NH⁷⁺ at a bond length of 0.3: a two-sided bound from Temple's inequality, and the terms that raise the lower bound

An electron moves around two fixed nuclei on the z axis: A, of charge 7, at z = −0.15, and B, of charge 1, at z = 0.15. Its distances are a from A and b from B. E is the ground-state energy. In atomic units, without the constant Coulomb energy between A and B,
  H = −∇²/2 + V, with V = −7/a − 1/b.
The task is to bound E from both sides, without a basis set. Proved bounds are rounded outwards at each step, starting from unrounded values. The window and the final percentages come from the printed energies, and a number after “at most” is rounded up.

The configurations are |a − b| ≤ 0.3 ≤ a + b. Let c = (a² + b² − 0.09)/(2ab), the cosine of the angle between the directions to A and B. The lowest state is unique and has no nodes, so it is a function of a and b. With Δ = ∇²,
  |∇a|² = 1, |∇b|² = 1, ∇a·∇b = c, Δa = 2/a, Δb = 2/b.

Let E₁ be the next level among states of this form, or the start of their continuum if there is none. On these states (H − E)(H − E₁) ≥ 0, as no level lies between. For a trial state with mean ⟨H⟩ < E₁ and variance σ² = ⟨H²⟩ − ⟨H⟩², that gives
  ⟨H⟩ − σ²/(E₁ − ⟨H⟩) ≤ E ≤ ⟨H⟩ (Temple's inequality).
E₁ may be replaced by a proved lower bound that is still above ⟨H⟩, but not by a variational estimate, which is too high. So first bound E₁ from below.

Give the nuclei shares κ₁ and κ₂ of the kinetic energy, with κ₁ + κ₂ = 1. The two parts are hydrogen-like, with levels −49/(2κ₁n²) and −1/(2κ₂n²) for n ≥ 1. At the best split, these add up to −(7/n₁ + 1/n₂)²/2. By Weyl's inequality, n₁ = n₂ = 1 bounds the lowest level, and n₁ = 2, n₂ = 1 the second. This proves E₁ ≥ −10.125.

That argument ignores how much the two nuclei's lowest orbitals overlap. The Birman–Schwinger principle uses it. Let T = (k² − ∇²)/2. The eigenvalues of T⁻¹(1/a) are 1/(kn) for n ≥ 1, and the largest belongs to the Sturmian exp(−ka). So in the inner product ⟨f|T|g⟩,
  kT⁻¹(7/a + 1/b) ≤ 4 + (7Π₁ + Π₂)/2,
where Π₁ and Π₂ project on the two nuclei's Sturmians. Their overlap is O = (1 + w) exp(−w), with w = 0.3k, so the second largest eigenvalue of 7Π₁ + Π₂ is Λ = 4 − √(9 + 7O²). At most one level lies below −k²/2 if 4 + Λ/2 ≤ k. Iterate, working from unrounded values and rounding k up:
  k | O | Λ | 4 + Λ/2
  4.5 | 0.6092 | 0.5944 | 4.2972
  4.3 | 0.6304 | 0.5676 | 4.2838
  4.29 | 0.6314 | 0.5662 | 4.2831
The condition holds at k = 4.29, which proves E₁ ≥ −9.3.

The better of these is E₁ ≥ −9.3. Now take ψ = P exp(−S). For any function g,
  H(g exp(−S)) = (Wg + ∇S·∇g − Δg/2) exp(−S), with W = V + ΔS/2 − |∇S|²/2.
The variance is the mean square of Hψ/ψ − ⟨H⟩, the deviation of the local energy. Each round shows how much of it lies in a few regions, but chooses its term by scanning a fixed list of 17 terms for P and 3 for S. A constant in a denominator is tried at two values, and the better is used. Terms are ranked by the lower bound that they give. The best term, one of the next four, the one with the lowest ⟨H⟩ and a few drawn at random are shortlisted and optimized more thoroughly, and the best of them is kept. A large variational calculation, which is no part of the proof, is done first to set the regions and the constants, to measure gains and to judge when to stop.
The tables below are only computed. Those of the shortlists use unrounded values, and leave out near-ties with the best. For each state that is kept, P is optimized again after S is rounded, and ⟨H⟩ and σ² are enclosed by quadrature with rigorous error bounds.

Start with S = 6.98a + 0.3b and P = 1. The local energy is
  W = −0.02/a − 0.7/b − 24.4052 − 2.094c,
so its mean and variance follow from those of its terms, which are shown rounded:
  term | mean | covariances with the terms so far
  1/a | 7.1079 | 49.94
  1/b | 3.2759 | 0.46, 3.437
  c | 0.42635 | −0.978, −0.5226, 0.2427
Then ⟨H⟩ ≈ −27.73326 and σ² ≤ 1.17. Temple's correction is at most 1.17/18.4 ≤ 0.0636, which proves −27.7969 ≤ E ≤ −27.7332.

Round 1. Of four regions, which may overlap, those with the most variance are:
  region | probability | share of σ² | mean deviation there
  a < 0.08 | 11% | 10% | 0.3
  b < 0.2 | 9% | 79% | −1.3
  c < −0.5 | 7% | 26% | 0.8
With S = αa + βb, some shortlisted terms for P have these values of ∇S·∇g − Δg/2:
  g = b(a − b)²: −a²/b + 6a + 2b²/a − 9b − 2ac + 4bc + 2αab − 2αb² + βa² − 4βab + 3βb² + αa²c − 4αabc + 3αb²c + 2βabc − 2βb²c
  g = (a − b)²: −2(a − b)/a + 2(a − b)/b + 2(c − 1) + 2α(1 − c)(a − b) + 2β(a − b)(c − 1)
  g = (a + b)²: −2(a + b)/a − 2(a + b)/b − 2(1 + c) + 2α(1 + c)(a + b) + 2β(1 + c)(a + b)
With all the parameters optimized again for each shortlisted term:
  term | its coefficient | ⟨H⟩ | σ² | lower bound
  b(a − b)² in P | 0.92 | −27.74126 | 0.675 | −27.7778
  (a − b)⁴ in S | −1.7 | −27.73978 | 0.699 | −27.7777
  (a − b)³ in S | 0.36 | −27.73672 | 1.01 | −27.7915
  (a − b)² in P | 0.51 | −27.74333 | 0.170 | −27.7526
  (a − b)² in S | −0.49 | −27.74330 | 0.179 | −27.7530
  (a + b)² in P | no gain (meaning under about 1% of what is left to gain)
Keep (a − b)² in P. Rounded, S = 6.74a + 0.5b and P = 1 + 0.5(a − b)².
Then ⟨H⟩ ≈ −27.743508 and σ² ≤ 0.170. Temple's correction is at most 0.170/18.4 ≤ 0.00924, which proves −27.75275 ≤ E ≤ −27.74350.

Round 2. Of four regions, which may overlap, those with the most variance are:
  region | probability | share of σ² | mean deviation there
  a < 0.08 | 10% | 12% | −0.31
  b < 0.2 | 9% | 55% | 0.45
  c < −0.5 | 7% | 23% | 0.38
With S = αa + βb, some shortlisted terms for P have these values of ∇S·∇g − Δg/2:
  g = 1/(1 + a + b): 1/(a(1 + a + b)²) + 1/(b(1 + a + b)²) − α(1 + c)/(1 + a + b)² − β(1 + c)/(1 + a + b)² − 2(1 + c)/(1 + a + b)³
  g = b²: −3 + 2βb + 2αbc
  g = (a − b)³: −3(a − b)²/a + 3(a − b)²/b + 6(a − b)(c − 1) + 3α(1 − c)(a − b)² + 3β(a − b)²(c − 1)
  g = a(a − b)²: 2a²/b − 9a − b²/a + 6b + 4ac − 2bc + 3αa² − 4αab + αb² − 2βa² + 2βab − 2αa²c + 2αabc + 3βa²c − 4βabc + βb²c
With all the parameters optimized again for each shortlisted term:
  term | its coefficient | ⟨H⟩ | σ² | lower bound
  1/(1 + a + b) in P | −0.19 | −27.744584 | 0.124 | −27.75128
  (a − b)/(a + b) in P | 0.013 | −27.744390 | 0.135 | −27.75171
  b² in P | −0.075 | −27.743785 | 0.160 | −27.75245
  (a − b)³ in P | 0.53 | −27.743917 | 0.0573 | −27.74702
  a(a − b)² in P | 0.83 | −27.743806 | 0.0807 | −27.74818
Keep (a − b)³ in P, although 1/(1 + a + b) in P gives a lower ⟨H⟩. Rounded, S = 6.77a + 0.45b and P = 1 + 0.64(a − b)² + 0.53(a − b)³.
Then ⟨H⟩ ≈ −27.743745 and σ² ≤ 0.0607. Temple's correction is at most 0.0607/18.4 ≤ 0.00330, which proves −27.74705 ≤ E ≤ −27.74374.

Round 3. Of four regions, which may overlap, those with the most variance are:
  region | probability | share of σ² | mean deviation there
  a < 0.08 | 10% | 12% | −0.10
  b < 0.2 | 9% | 10% | −0.03
  a > 0.4 | 8% | 33% | 0.46
With S = αa + βb, some shortlisted terms for P have these values of ∇S·∇g − Δg/2:
  g = a²: −3 + 2αa + 2βac
With all the parameters optimized again for each shortlisted term:
  term | its coefficient | ⟨H⟩ | σ² | lower bound
  (a − b)⁴ in S | −0.51 | −27.743870 | 0.0506 | −27.74661
  a² in P | −0.16 | −27.744924 | 0.0264 | −27.74635
  (a + b)² in P | −0.059 | −27.745130 | 0.0185 | −27.74613
  b² in P | −0.17 | −27.744693 | 0.0327 | −27.74647
  1/(1 + a + b) in P | −0.17 | −27.745435 | 0.00990 | −27.74597
Keep 1/(1 + a + b) in P. Rounded, S = 6.87a + 0.55b and P = 1 + 0.56(a − b)² + 0.46(a − b)³ − 0.164/(1 + a + b).
Then ⟨H⟩ ≈ −27.7454414 and σ² ≤ 0.00992. Temple's correction is at most 0.00992/18.4 ≤ 5.40×10⁻⁴, which proves −27.745982 ≤ E ≤ −27.745441.

Round 4. Of four regions, which may overlap, those with the most variance are:
  region | probability | share of σ² | mean deviation there
  a < 0.08 | 10% | 16% | 0.04
  b < 0.2 | 9% | 63% | 0.04
  c < −0.5 | 7% | 31% | −0.02
With S = αa + βb, some shortlisted terms for P have these values of ∇S·∇g − Δg/2:
  g = 1/(0.1 + a): 1/(a(0.1 + a)²) − α/(0.1 + a)² − βc/(0.1 + a)² − 1/(0.1 + a)³
  g = (a − b)⁶: −6(a − b)⁵/a + 6(a − b)⁵/b + 30(a − b)⁴(c − 1) + 6α(1 − c)(a − b)⁵ + 6β(a − b)⁵(c − 1)
  g = 1/(0.2 + b)³: 3/(b(0.2 + b)⁴) − 3β/(0.2 + b)⁴ − 3αc/(0.2 + b)⁴ − 6/(0.2 + b)⁵
With all the parameters optimized again for each shortlisted term:
  term | its coefficient | ⟨H⟩ | σ² | lower bound
  1/(0.1 + a) in P | 0.000076 | −27.7454277 | 0.00991 | −27.745965
  (a − b)⁶ in P | 2.5 | −27.7454616 | 0.00298 | −27.745623
  (a − b)²/(a + b) in P | no gain
  (a − b)⁴ in S | −0.55 | −27.7454684 | 8.62×10⁻⁴ | −27.745515
  1/(0.2 + b)³ in P | 0.000054 | −27.7454417 | 0.00778 | −27.745864
Keep (a − b)⁴ in S. Rounded, S = 6.888a + 0.547b − 0.55(a − b)⁴ and P = 1 + 0.51(a − b)² + 0.567(a − b)³ − 0.175/(1 + a + b).
Then ⟨H⟩ ≈ −27.74546796 and σ² ≤ 8.92×10⁻⁴. Temple's correction is at most 8.92×10⁻⁴/18.4 ≤ 4.85×10⁻⁵, which proves −27.7455165 ≤ E ≤ −27.7454679.
The last table's best bound is within the search's tolerance of the large calculation's E, so stop here.

The window is 4.9×10⁻⁵ wide, at most 1.8×10⁻⁶ of the binding energy below the continuum at 0. The large variational calculation gives E ≈ −27.7454766 and E₁ ≤ −8.2 (computed). So 82% of the window lies below E, and a better bound on E₁ could cut Temple's correction by at most 6%.